The one-dimensional soft-Coulomb model of H₂

Two electrons on a continuous line repel by w(r) = 1/√(r² + 0.5625), in atomic units. Fixed nuclei of charges 1 and 1 at x = −1.5 and 1.5 attract each with v(x) = −1/√((x + 1.5)² + 0.5625) − 1/√((x − 1.5)² + 0.5625). E is the lowest triplet. Nuclear repulsion is not included.

Bounds, including those on v and orbital energies, are rounded outwards (lower ones down, upper ones up). Gaps come from the printed numbers.

Cutting the line at ±9 with Neumann conditions can only lower E, and v ≥ −0.228 outside. With one or two electrons out there, their repulsion dropped and the rest bounded as below, the energy is at least −1.300 − 0.228 = −1.528 or −2 × 0.228 = −0.456. So a lower bound for |x| < 9 holds on the whole line, up to −1.528.

At the nuclei, v(1.5) = −1/√9.5625 − 4/3 = −1.657. Inside the cuts, orbitals 1 to 7 have energies of at least −1.300, −1.060, −0.568, −0.376, −0.269, −0.191, −0.068. Dropping w gives E ≥ −1.300 − 1.060 = −2.360.

A preliminary trial state gives E ≤ −1.99. Bazley's inequality w ≥ P[P(w + c)⁻¹P]⁻¹P − c holds for any projection P and shift c > 0. If P keeps the orbital products with energy under the cutoff −1.99 + c, all others stay at or above −1.99, and a finite matrix gives the bound. For the orbitals (1,2) alone, ⟨w⟩ ≈ 0.625 − 0.239 ≈ 0.386 would become 1/1.527 − 0.3 ≈ 0.355 at c = 0.3. The cutoff −1.69 keeps (1,2) and (1,3), where 1/(w + 0.3) ≈ [[1.527, 0], [0, 1.521]]. From unrounded entries and orbital energies, H becomes [[−2.0051, 0], [0, −1.5102]], which gives −2.006. The best trial state's main configurations in the first eight orbitals have these uncertified weights.
orbitals | energy | in that matrix's lowest state | in the best trial state (hard-wall orbitals)
(1,2) | −1.300 − 1.060 = −2.360 | 1.0000 | 0.9700
(2,3) | −1.060 − 0.568 = −1.628 | left out | 0.0220
(1,4) | −1.300 − 0.376 = −1.676 | left out | 0.0050
(2,5) | −1.060 − 0.269 = −1.329 | left out | 0.0011
(1,6) | −1.300 − 0.191 = −1.491 | left out | 0.0008
(2,7) | −1.060 − 0.068 = −1.128 | left out | 0.0003
(3,4) | −0.568 − 0.376 = −0.944 | left out | 0.0002
all others | – | under 0.0005 | 0.0006

Rayleigh–Ritz with walls at ±9 gives upper bounds, and gaps are relative to w's effect, 0.361.
c | cutoff | Neumann states | lower | upper | gap | time
0.3 | −1.69 | 2 | −2.006 | −1.973 | 9.1% | 20 ms
0.7 | −1.29 | 9 | −2.0008 | −1.9962 | 1.3% | 20 ms
1.5 | −0.49 | 22 | −1.99968 | −1.99880 | 0.24% | 20 ms
3 | 1.01 | 65 | −1.99946 | −1.99929 | 0.047% | 30 ms
10 | 8.01 | 247 | −1.9994041 | −1.9993974 | 0.0019% | 60 ms
So −1.9994041 ≤ E ≤ −1.9993974. Removing one electron leaves H₂⁺ in [−1.29997, −1.29996], costing 0.6994274 to 0.6994441.

Moving the two nuclei gives:
distance | nuclear repulsion | that plus E
2 | w(2) = 0.4682 | [−1.61711, −1.61710]
2.5 | w(2.5) = 0.3831 | [−1.65571, −1.65569]
3 | w(3) = 0.32338083 | [−1.6760233, −1.6760165]
3.5 | w(3.5) = 0.2794 | [−1.68664, −1.68663]
4.5 | w(4.5) = 0.2192 | [−1.69498, −1.69497]
The total falls at each step outwards.